Ising dimerized zigzag chain, with J₁, J₂, J₃, J₄, J₅, J₆ and h

Each cell of an infinite dimerized zigzag chain has spins a and b, each ±1. A prime marks a spin of the previous cell, and a double prime one of the cell before that. The energy is the sum over cells of w = J₁ab + J₂ab′ + J₃(aa′ + bb′) + J₄ba′ + J₅ab″ + J₆(aa″ + bb″) − h(a + b). Bound the least energy per cell, E₀, over all sequences, for (J₁, J₂, J₃, J₄, J₅, J₆, h) = (4, 1, 1, 1, 1, 2, 12), (−1, −2, 2, 1, 2, 2, 1) and (−6, −5, 3, 1, 3, −1, 3).

Write a cell (a, b) as U = ++, X = +−, Y = −+ or D = −−. A sequence is a walk v → v′ on 16 states, the last two cells, and w(x) is the cost of appending x. For any function u, u(v′) − u(v) telescopes, so E₀ ≥ min [w + u(v′) − u(v)] over all steps. Any cycle's mean cost is an upper bound, and the best u reaches the minimum mean cycle.

For (4, 1, 1, 1, 1, 2, 12), no step is cheaper than appending U to DD, so E₀ ≥ 4 − 1 − 2 − 1 − 1 − 4 − 24 = −29. Howard's policy iteration chooses one step p from each state, at first the cheapest. It keeps the best cycle, reroutes the states that miss it, and solves u(v) = w − (cycle mean) + u(v′) along p. The next round takes the steps of least w + u(v′). The table gives each round's p, after rerouting, and its u.

v | w(U) | w(X) | w(Y) | w(D) | p₁ | u₁ | p₂ | u₂ | p₃ | u₃
UU | −11 | −3 | −5 | 19 | U | 0 | X | 0 | Y | 0
UX | −15 | −3 | −5 | 23 | U | −10 | U | −26/3 | U | −42/5
UY | −15 | −3 | −5 | 23 | U | −8 | U | −22/3 | U | −34/5
UD | −19 | −3 | −5 | 27 | U | −18 | U | −50/3 | U | −82/5
XU | −17 | −1 | −7 | 25 | U | −6 | U | −16/3 | U | −26/5
XX | −21 | −1 | −7 | 29 | U | −16 | U | −44/3 | U | −72/5
XY | −21 | −1 | −7 | 29 | U | −14 | U | −40/3 | U | −64/5
XD | −25 | −1 | −7 | 33 | U | −24 | U | −68/3 | U | −112/5
YU | −15 | −7 | −1 | 23 | U | −4 | X | −4 | X | −18/5
YX | −19 | −7 | −1 | 27 | U | −14 | U | −38/3 | U | −62/5
YY | −19 | −7 | −1 | 27 | U | −12 | U | −34/3 | U | −54/5
YD | −23 | −7 | −1 | 31 | U | −22 | U | −62/3 | U | −102/5
DU | −21 | −5 | −3 | 29 | U | −10 | U | −28/3 | U | −46/5
DX | −25 | −5 | −3 | 33 | U | −20 | U | −56/3 | U | −92/5
DY | −25 | −5 | −3 | 33 | U | −18 | U | −52/3 | U | −84/5
DD | −29 | −5 | −3 | 37 | U | −28 | U | −80/3 | U | −132/5

Gaps are relative to the full range of the energy per cell, from the minimum to the maximum mean cycle, 244/5.
Round 1: repeating (U) gives E₀ ≤ −11. A worst step, UU → UX, gives E₀ ≥ −3 − 10 = −13, a gap of 4.1%.
Round 2: repeating (XUU) gives E₀ ≤ −35/3. The worst step, UU → UY, gives E₀ ≥ −5 − 22/3 = −37/3, a gap of 1.4%.
Round 3: repeating (YUXUU) gives E₀ ≤ −59/5. Take u = u₃. Then no excess Δ = w + u(v′) − u(v) + 59/5 is negative:

v | u | Δ(U) | Δ(X) | Δ(Y) | Δ(D)
UU | 0 | 4/5 | 2/5 | 0 | 72/5
UX | −42/5 | 0 | 14/5 | 12/5 | 104/5
UY | −34/5 | 0 | 16/5 | 14/5 | 106/5
UD | −82/5 | 0 | 34/5 | 32/5 | 144/5
XU | −26/5 | 0 | 38/5 | 16/5 | 128/5
XX | −72/5 | 0 | 54/5 | 32/5 | 164/5
XY | −64/5 | 0 | 56/5 | 34/5 | 166/5
XD | −112/5 | 0 | 74/5 | 52/5 | 204/5
YU | −18/5 | 2/5 | 0 | 38/5 | 22
YX | −62/5 | 0 | 14/5 | 52/5 | 144/5
YY | −54/5 | 0 | 16/5 | 54/5 | 146/5
YD | −102/5 | 0 | 34/5 | 72/5 | 184/5
DU | −46/5 | 0 | 38/5 | 56/5 | 168/5
DX | −92/5 | 0 | 54/5 | 72/5 | 204/5
DY | −84/5 | 0 | 56/5 | 74/5 | 206/5
DD | −132/5 | 0 | 74/5 | 92/5 | 244/5

Δ vanishes along UX → XU → UU → UY → YU → UX, which repeats (UUYUX), so E₀ = (J₁ + J₂ + 2J₃ + J₄ + J₅ + 2J₆ − 6h)/5 = −59/5. No other cycle ties. A cheapest fault, …(UUYUX) UUX (UUYUX)…, pays 2/5 on UU → UX. Now vary J₄ alone. As E₀ is concave, certificates at the crossings and limits (not shown) prove the whole table.

a ground state | E₀ | range
(U) | J₄ − 12 | J₄ ≤ 0
(UUYUX) | (J₄ − 60)/5 | 0 ≤ J₄ ≤ 5/2
(UXY) | (−32 − J₄)/3 | 5/2 ≤ J₄ ≤ 10
(UXXYY) | (−40 − 3J₄)/5 | 10 ≤ J₄ ≤ 25/2
(UXDY) | −3 − J₄ | J₄ ≥ 25/2

For (−1, −2, 2, 1, 2, 2, 1), no step is cheaper than appending U to DY, so E₀ ≥ −1 − 2 − 1 − 2 − 4 − 2 = −12.

v | w(U) | w(X) | w(Y) | w(D) | p₁ | u₁
UU | 6 | 0 | 2 | −8 | D | 0
UX | 6 | 8 | −6 | −8 | D | −4/7
UY | 0 | −2 | 4 | −2 | X | 60/7
UD | 0 | 6 | −4 | −2 | Y | 6/7
XU | −2 | 0 | 2 | 0 | U | 36/7
XX | −2 | 8 | −6 | 0 | Y | 20/7
XY | −8 | −2 | 4 | 6 | U | 12/7
XD | −8 | 6 | −4 | 6 | U | 2/7
YU | 2 | −4 | 6 | −4 | X | 18/7
YX | 2 | 4 | −2 | −4 | D | 24/7
YY | −4 | −6 | 8 | 2 | X | 32/7
YD | −4 | 2 | 0 | 2 | U | 30/7
DU | −6 | −4 | 6 | 4 | U | 8/7
DX | −6 | 4 | −2 | 4 | U | 44/7
DY | −12 | −6 | 8 | 10 | U | −16/7
DD | −12 | 2 | 0 | 10 | U | −26/7

Round 1: repeating (DYUXDUU) gives E₀ ≤ −50/7. Take u = u₁. Then no excess Δ = w + u(v′) − u(v) + 50/7 is negative:

v | u | Δ(U) | Δ(X) | Δ(Y) | Δ(D)
UU | 0 | 92/7 | 46/7 | 124/7 | 0
UX | −4/7 | 132/7 | 130/7 | 24/7 | 0
UY | 60/7 | 8/7 | 0 | 50/7 | 6/7
UD | 6/7 | 52/7 | 130/7 | 0 | 4/7
XU | 36/7 | 0 | 10/7 | 88/7 | 20/7
XX | 20/7 | 52/7 | 106/7 | 0 | 32/7
XY | 12/7 | 0 | 48/7 | 14 | 110/7
XD | 2/7 | 0 | 134/7 | 4/7 | 64/7
YU | 18/7 | 46/7 | 0 | 134/7 | 10/7
YX | 24/7 | 76/7 | 74/7 | 24/7 | 0
YY | 32/7 | 8/7 | 0 | 106/7 | 62/7
YD | 30/7 | 0 | 78/7 | 4/7 | 8/7
DU | 8/7 | 0 | 10/7 | 144/7 | 76/7
DX | 44/7 | 0 | 54/7 | 4/7 | 36/7
DY | −16/7 | 0 | 48/7 | 22 | 166/7
DD | −26/7 | 0 | 134/7 | 60/7 | 120/7

Δ vanishes along XD → DU → UU → UD → DY → YU → UX → XD, which repeats (UUDYUXD), so E₀ = (3J₁ + 3J₂ − 2J₃ − 5J₄ − 5J₅ − 10J₆ − 2h)/7 = −50/7. No other cycle ties. A cheapest fault, …(UUDYUXD) YUXD (UUDYUXD)…, pays 4/7 on XD → DY. Now vary h ≥ 0 alone.

a ground state | E₀ | range
(UUDD) | −7 | 0 ≤ h ≤ 1/2
(UUDYUXD) | (−48 − 2h)/7 | 1/2 ≤ h ≤ 4
(UXY) | (−16 − 2h)/3 | 4 ≤ h ≤ 10
(U) | 8 − 2h | h ≥ 10

For (−6, −5, 3, 1, 3, −1, 3), no step is cheaper than appending U to XY, so E₀ ≥ −6 − 5 − 1 − 3 − 6 = −21.

v | w(U) | w(X) | w(Y) | w(D) | p₁ | u₁ | p₂ | u₂ | p₃ | u₃
UU | −9 | 3 | 9 | −3 | U | 0 | U | 0 | D | 52/5
UX | −5 | 19 | −7 | −7 | Y | −8 | Y | −12 | Y | 0
UY | −17 | −1 | 13 | 5 | U | −6 | U | −10 | U | 6/5
UD | −13 | 15 | −3 | 1 | U | −6 | U | −6 | U | 18/5
XU | −13 | −5 | 17 | 1 | U | −4 | U | −4 | X | 24/5
XX | −9 | 11 | 1 | −3 | U | −4 | U | −4 | U | 28/5
XY | −21 | −9 | 21 | 9 | U | −10 | U | −14 | U | −14/5
XD | −17 | 7 | 5 | 5 | U | −10 | U | −10 | U | −2/5
YU | −7 | 5 | 7 | −5 | U | 2 | D | −2 | D | 42/5
YX | −3 | 21 | −9 | −9 | Y | −10 | Y | −14 | Y | −2
YY | −15 | 1 | 11 | 3 | U | −4 | U | −8 | U | 16/5
YD | −11 | 17 | −5 | −1 | U | −4 | U | −4 | Y | 4
DU | −11 | −3 | 15 | −1 | U | −2 | U | −2 | X | 34/5
DX | −7 | 13 | −1 | −5 | U | −2 | D | −6 | D | 22/5
DY | −19 | −7 | 19 | 7 | U | −8 | U | −12 | U | −4/5
DD | −15 | 9 | 3 | 3 | U | −8 | U | −8 | U | 8/5

Gaps are relative to the full range, 104/5.
Round 1: repeating (U) gives E₀ ≤ −9. A worst step, YU → UD, gives E₀ ≥ −5 − 6 − 2 = −13, a gap of 19%.
Round 2: repeating (U) gives E₀ ≤ −9. A worst step, XU → UX, gives E₀ ≥ −5 − 12 + 4 = −13, a gap of 19%.
Round 3: repeating (YUDUX) gives E₀ ≤ −49/5. Take u = u₃. Then no excess Δ = w + u(v′) − u(v) + 49/5 is negative:

v | u | Δ(U) | Δ(X) | Δ(Y) | Δ(D)
UU | 52/5 | 4/5 | 12/5 | 48/5 | 0
UX | 0 | 48/5 | 172/5 | 0 | 12/5
UY | 6/5 | 0 | 28/5 | 124/5 | 88/5
UD | 18/5 | 0 | 128/5 | 12/5 | 44/5
XU | 24/5 | 12/5 | 0 | 116/5 | 48/5
XX | 28/5 | 0 | 104/5 | 12/5 | 4/5
XY | −14/5 | 0 | 8/5 | 184/5 | 128/5
XD | −2/5 | 0 | 108/5 | 72/5 | 84/5
YU | 42/5 | 24/5 | 32/5 | 48/5 | 0
YX | −2 | 68/5 | 192/5 | 0 | 12/5
YY | 16/5 | 0 | 28/5 | 104/5 | 68/5
YD | 4 | 8/5 | 136/5 | 0 | 32/5
DU | 34/5 | 12/5 | 0 | 96/5 | 28/5
DX | 22/5 | 16/5 | 24 | 8/5 | 0
DY | −4/5 | 0 | 8/5 | 164/5 | 108/5
DD | 8/5 | 0 | 108/5 | 52/5 | 64/5

Δ vanishes along UD → DU → UX → XY → YU → UD, which repeats (UXYUD), so E₀ = (J₁ + J₂ − 6J₃ − 3J₄ − 3J₅ + 2J₆ − 2h)/5 = −49/5. No other cycle ties. A cheapest fault, …(UXYUD) UXYXYUD (UXYUD)…, pays 8/5 on XY → YX. Now vary h ≥ 0 alone.

a ground state | E₀ | range
(XY) | −9 | 0 ≤ h ≤ 1
(UXYUD) | (−43 − 2h)/5 | 1 ≤ h ≤ 7/2
(U) | −3 − 2h | h ≥ 7/2